Ground-state bootstrap of a Fermi–Pasta–Ulam–Tsingou chain with fixed ends

On the whole of ℝ⁴, with ħ = 1, H = ½(p_x² + p_y² + p_z² + p_w²) + V and
  V = 0.5[x² + (y − x)² + (z − y)² + (w − z)² + w²] + 0.1[x⁴ + (y − x)⁴ + (z − y)⁴ + (w − z)⁴ + w⁴] + 2x².
Bound the ground energy E₀ on both sides.

Bounds, including derived ones, are rounded outwards (lower ones down, upper ones up). Widths, growth factors and percentages come from the printed numbers, and keep two significant digits.

Expanded, V = 0.2x⁴ − 0.4x³y + 0.6x²y² − 0.4xy³ + 0.2y⁴ − 0.4y³z + 0.6y²z² − 0.4yz³ + 0.2z⁴ − 0.4z³w + 0.6z²w² − 0.4zw³ + 0.2w⁴ + 3x² − xy + y² − yz + z² − zw + w². The ground state is invariant under (x, y, z, w) → (−x, −y, −z, −w). The partial derivatives of V are
  V_x = 0.8x³ − 1.2x²y + 1.2xy² − 0.4y³ + 6x − y
  V_y = −0.4x³ + 1.2x²y − 1.2xy² + 0.8y³ − 1.2y²z + 1.2yz² − 0.4z³ − x + 2y − z
  V_z = −0.4y³ + 1.2y²z − 1.2yz² + 0.8z³ − 1.2z²w + 1.2zw² − 0.4w³ − y + 2z − w
  V_w = −0.4z³ + 1.2z²w − 1.2zw² + 0.8w³ − z + 2w
Stationarity, ⟨[H, O]⟩ = 0, gives
  O = xp_x: ⟨p_x²⟩ = 0.8⟨x⁴⟩ − 1.2⟨x³y⟩ + 1.2⟨x²y²⟩ − 0.4⟨xy³⟩ + 6⟨x²⟩ − ⟨xy⟩
  O = yp_y: ⟨p_y²⟩ = −0.4⟨x³y⟩ + 1.2⟨x²y²⟩ − 1.2⟨xy³⟩ + 0.8⟨y⁴⟩ − 1.2⟨y³z⟩ + 1.2⟨y²z²⟩ − 0.4⟨yz³⟩ − ⟨xy⟩ + 2⟨y²⟩ − ⟨yz⟩
  O = zp_z: ⟨p_z²⟩ = −0.4⟨y³z⟩ + 1.2⟨y²z²⟩ − 1.2⟨yz³⟩ + 0.8⟨z⁴⟩ − 1.2⟨z³w⟩ + 1.2⟨z²w²⟩ − 0.4⟨zw³⟩ − ⟨yz⟩ + 2⟨z²⟩ − ⟨zw⟩
  O = wp_w: ⟨p_w²⟩ = −0.4⟨z³w⟩ + 1.2⟨z²w²⟩ − 1.2⟨zw³⟩ + 0.8⟨w⁴⟩ − ⟨zw⟩ + 2⟨w²⟩
  O = xp_y − yp_x: −0.4⟨x⁴⟩ + 0.4⟨x³y⟩ − 0.4⟨xy³⟩ − 1.2⟨xy²z⟩ + 1.2⟨xyz²⟩ − 0.4⟨xz³⟩ + 0.4⟨y⁴⟩ − ⟨x²⟩ − 4⟨xy⟩ − ⟨xz⟩ + ⟨y²⟩ = 0
  O = xp_z − zp_x: −0.8⟨x³z⟩ + 1.2⟨x²yz⟩ − 0.4⟨xy³⟩ − 1.2⟨xyz²⟩ + 0.8⟨xz³⟩ − 1.2⟨xz²w⟩ + 1.2⟨xzw²⟩ − 0.4⟨xw³⟩ + 0.4⟨y³z⟩ − ⟨xy⟩ − 4⟨xz⟩ − ⟨xw⟩ + ⟨yz⟩ = 0
So E₀ = ⟨ε⟩, with ε = 0.6x⁴ − 1.2x³y + 1.8x²y² − 1.2xy³ + 0.6y⁴ − 1.2y³z + 1.8y²z² − 1.2yz³ + 0.6z⁴ − 1.2z³w + 1.8z²w² − 1.2zw³ + 0.6w⁴ + 6x² − 2xy + 2y² − 2yz + 2z² − 2zw + 2w².

Every state has ⟨O†O⟩ ≥ 0, and the ground state also has ⟨O†[H, O]⟩ ≥ 0, as O cannot lower its energy. For O = ∂_x + W, with a polynomial W, these are ⟨P⟩ ≥ 0 and ⟨N⟩ ≥ 0, where
  P = xV_x + W² − W_x, N = ½V_xx − 2WV_x + 0.5|∇W|², and likewise in the other variables.

From below:
  O = ∂_x + 2.5x − 0.31y − 0.04z − 0.01w: P₁ = 0.8x⁴ − 1.2x³y + 1.2x²y² − 0.4xy³ + 12.25x² − 2.55xy − 0.2xz − 0.05xw + 0.0961y² + 0.0248yz + 0.0062yw + 0.0016z² + 0.0008zw + 0.0001w² − 2.5
  O = ∂_y − 0.31x + 1.5y − 0.44z − 0.07w: P₂ = −0.4x³y + 1.2x²y² − 1.2xy³ + 0.8y⁴ − 1.2y³z + 1.2y²z² − 0.4yz³ + 0.0961x² − 1.93xy + 0.2728xz + 0.0434xw + 4.25y² − 2.32yz − 0.21yw + 0.1936z² + 0.0616zw + 0.0049w² − 1.5
  O = ∂_z − 0.04x − 0.44y + 1.4z − 0.43w: P₃ = −0.4y³z + 1.2y²z² − 1.2yz³ + 0.8z⁴ − 1.2z³w + 1.2z²w² − 0.4zw³ + 0.0016x² + 0.0352xy − 0.112xz + 0.0344xw + 0.1936y² − 2.232yz + 0.3784yw + 3.96z² − 2.204zw + 0.1849w² − 1.4
  O = ∂_w − 0.01x − 0.07y − 0.43z + 1.5w: P₄ = −0.4z³w + 1.2z²w² − 1.2zw³ + 0.8w⁴ + 0.0001x² + 0.0014xy + 0.0086xz − 0.03xw + 0.0049y² + 0.0602yz − 0.21yw + 0.1849z² − 2.29zw + 4.25w² − 1.5
  ε − 0.5P₁ − 0.48P₂ − 0.51P₃ − 0.49P₄ = 0.2x⁴ − 0.408x³y + 0.624x²y² − 0.424xy³ + 0.216y⁴ − 0.42y³z + 0.612y²z² − 0.396yz³ + 0.192z⁴ − 0.392z³w + 0.6z²w² − 0.408zw³ + 0.208w⁴ − 0.171993x² + 0.182762xy + 0.021962xz + 0.001324xw − 0.189187y² + 0.210022yz + 0.007616yw − 0.203929z² + 0.216172zw − 0.179201w² + 3.419
This is 3.31 plus a sum of squares, whose exact Gram matrix has size 11.
Hence E₀ ≥ 3.31.

From above:
  O = ∂_x + 2.65x − 0.159y − 0.033z + 0.012w: N₅ = −4.24x⁴ + 6.6144x³y + 0.0528x³z − 0.0192x³w − 6.7416x²y² − 0.0792x²yz + 0.0288x²yw + 2.5016xy³ + 0.0792xy²z − 0.0288xy²w − 0.1272y⁴ − 0.0264y³z + 0.0096y³w − 30.6x² + 6.008xy + 0.396xz − 0.144xw + 0.282y² − 0.066yz + 0.024yw + 6.524507
  O = ∂_y − 0.159x + 1.85y − 0.042z − 0.015w: N₆ = −0.1272x⁴ + 1.8616x³y − 0.0336x³z − 0.012x³w − 4.8216x²y² + 0.1008x²yz + 0.036x²yw + 4.6944xy³ − 0.4824xy²z − 0.036xy²w + 0.3816xyz² − 0.1272xz³ − 2.96y⁴ + 4.5072y³z + 0.024y³w − 4.5408y²z² − 0.036y²zw + 1.5808yz³ + 0.036yz²w − 0.0336z⁴ − 0.012z³w + 0.282x² + 3.136xy − 0.402xz − 0.03xw − 6.2y² + 2.668yz + 0.06yw + 0.516z² − 0.03zw + 2.724885
  O = ∂_z − 0.033x − 0.042y + 1.84z − 0.056w: N₇ = −0.0264xy³ + 0.0792xy²z − 0.0792xyz² + 0.0528xz³ − 0.0792xz²w + 0.0792xzw² − 0.0264xw³ − 0.0336y⁴ + 1.5728y³z − 0.0448y³w − 4.5168y²z² + 0.1344y²zw + 4.4832yz³ − 0.2352yz²w + 0.1008yzw² − 0.0336yw³ − 2.944z⁴ + 4.5056z³w − 4.5504z²w² + 1.6064zw³ − 0.0448w⁴ − 0.066xy + 0.132xz − 0.066xw + 0.516y² + 2.648yz − 0.196yw − 6.16z² + 2.704zw + 0.488w² + 2.6957945
  O = ∂_w + 0.012x − 0.015y − 0.056z + 1.83w: N₈ = 0.0096xz³ − 0.0288xz²w + 0.0288xzw² − 0.0192xw³ − 0.012yz³ + 0.036yz²w − 0.036yzw² + 0.024yw³ − 0.0448z⁴ + 1.5984z³w − 4.5264z²w² + 4.4816zw³ − 2.928w⁴ + 0.024xz − 0.048xw − 0.03yz + 0.06yw + 0.488z² + 2.684zw − 6.12w² + 2.6762025
  −ε − 0.21N₅ − 0.34N₆ − 0.32N₇ − 0.3N₈ = 0.333648x⁴ − 0.821968x³y + 0.000336x³z + 0.008112x³w + 1.25508x²y² − 0.01764x²yz − 0.018288x²yw − 0.912984xy³ + 0.12204xy²z + 0.018288xy²w − 0.1044xyz² + 0.023472xz³ + 0.033984xz²w − 0.033984xzw² + 0.014208xw³ + 0.443864y⁴ − 0.8302y³z + 0.00416y³w + 1.189248y²z² − 0.030768y²zw − 0.768496yz³ + 0.052224yz²w − 0.021456yzw² + 0.003552yw³ + 0.366944z⁴ − 0.717232z³w + 1.014048z²w² − 0.658528zw³ + 0.292736w⁴ + 0.33012x² − 0.3068xy + 0.00408xz + 0.07596xw − 0.11634y² + 0.26838yz + 0.01928yw − 0.35064z² + 0.33972zw − 0.32016w² − 3.96212236
This is −4.2 plus a sum of squares, whose exact Gram matrix has size 11.
Hence E₀ ≤ 4.2.

Give weight 1 to x, y, z and w and weight 2 to each momentum. Both conditions, for all O up to a total weight, and stationarity, for products of two such O, form a semidefinite program in the moments. Its least and greatest ⟨H⟩ bound E₀, and its duals are checked exactly. The width between the bounds is relative to the zero-point energy, E₀ − min V ≈ 3.51.

constraints | free moments | lower | upper | width | seconds
⟨V⟩ with position moments only | 45 | 0 | none | — | 0.03
weight 2, without ⟨O†[H, O]⟩ ≥ 0 | 39 | 3.32 | none | — | 0.05
weight 2 (19 operators) | 39 | 3.32 | 3.75 | 0.12 | 0.1
weight 3 (55 operators) | 143 | 3.50684 | 3.5136 | 0.0019 | 2

Trial states give E₀ ≤ 3.693 (Hartree product) and E₀ ≤ 3.50716 (15 oscillator states a variable). The bootstrap's upper bound passes the first at weight 3.

With constraints left out at weight 3, each bound's distance from the opposite end of the best interval, [3.50684, 3.50716], grows by the factor in brackets:

restriction | lower | upper
momenta appear in no product | 3.5054 (×5.5) | 3.68 (×26)
⟨O†[H, O]⟩ ≥ 0 only to weight 2, stationarity kept | 3.32 (×580) | 3.75 (×36)
⟨O†O⟩ only to weight 2 | 3.34 (×520) | 3.75 (×36)
no O of weight 3 acts on z | 3.443 (×200) | 3.606 (×15)
no O of weight 3 acts on w | 3.458 (×150) | 3.592 (×13)

The same constraints bound other means. The further columns are uncertified.

mean of | certified at weight 3 | a loose optimum at weight 2, without ⟨O†[H, O]⟩ ≥ 0 | Hartree product state
x² | [0.20210, 0.20240] | 0.2077 | 0.19
y² | [0.3546, 0.3576] | 0.40 | 0.28
z² | [0.3807, 0.3844] | 0.43 | 0.27
w² | [0.3399, 0.3425] | 0.38 | 0.29
xy | [0.05296, 0.05362] | 0.052 | 0 within 10⁻⁴
zw | [0.1181, 0.1207] | 0.13 | 0 within 10⁻⁴
yw | [0.0528, 0.0550] | 0.059 | 0 within 10⁻⁴
x⁴ | [0.1217, 0.1237] | 0.04545 | 0.11
p_x² | [1.2878, 1.2890] | 1.24 | 1.30

The loose optimum has ⟨x⁴⟩/⟨x²⟩² = 1.05, while the true ratio is in [2.970, 3.029]. O = 0.2x + 0.8y + z + 0.71w has zero mean, ⟨O[H, O]⟩ ≤ 1.0921 and ⟨O²⟩ ≥ 1.2485, so E₁ − E₀ ≤ 0.875 (diagonalization gives 0.870). A Gaussian with variances 0.19, 0.28, 0.27 and 0.29 gives E₀ ≤ 3.696, above the best upper bound by 5.4% of the zero-point energy.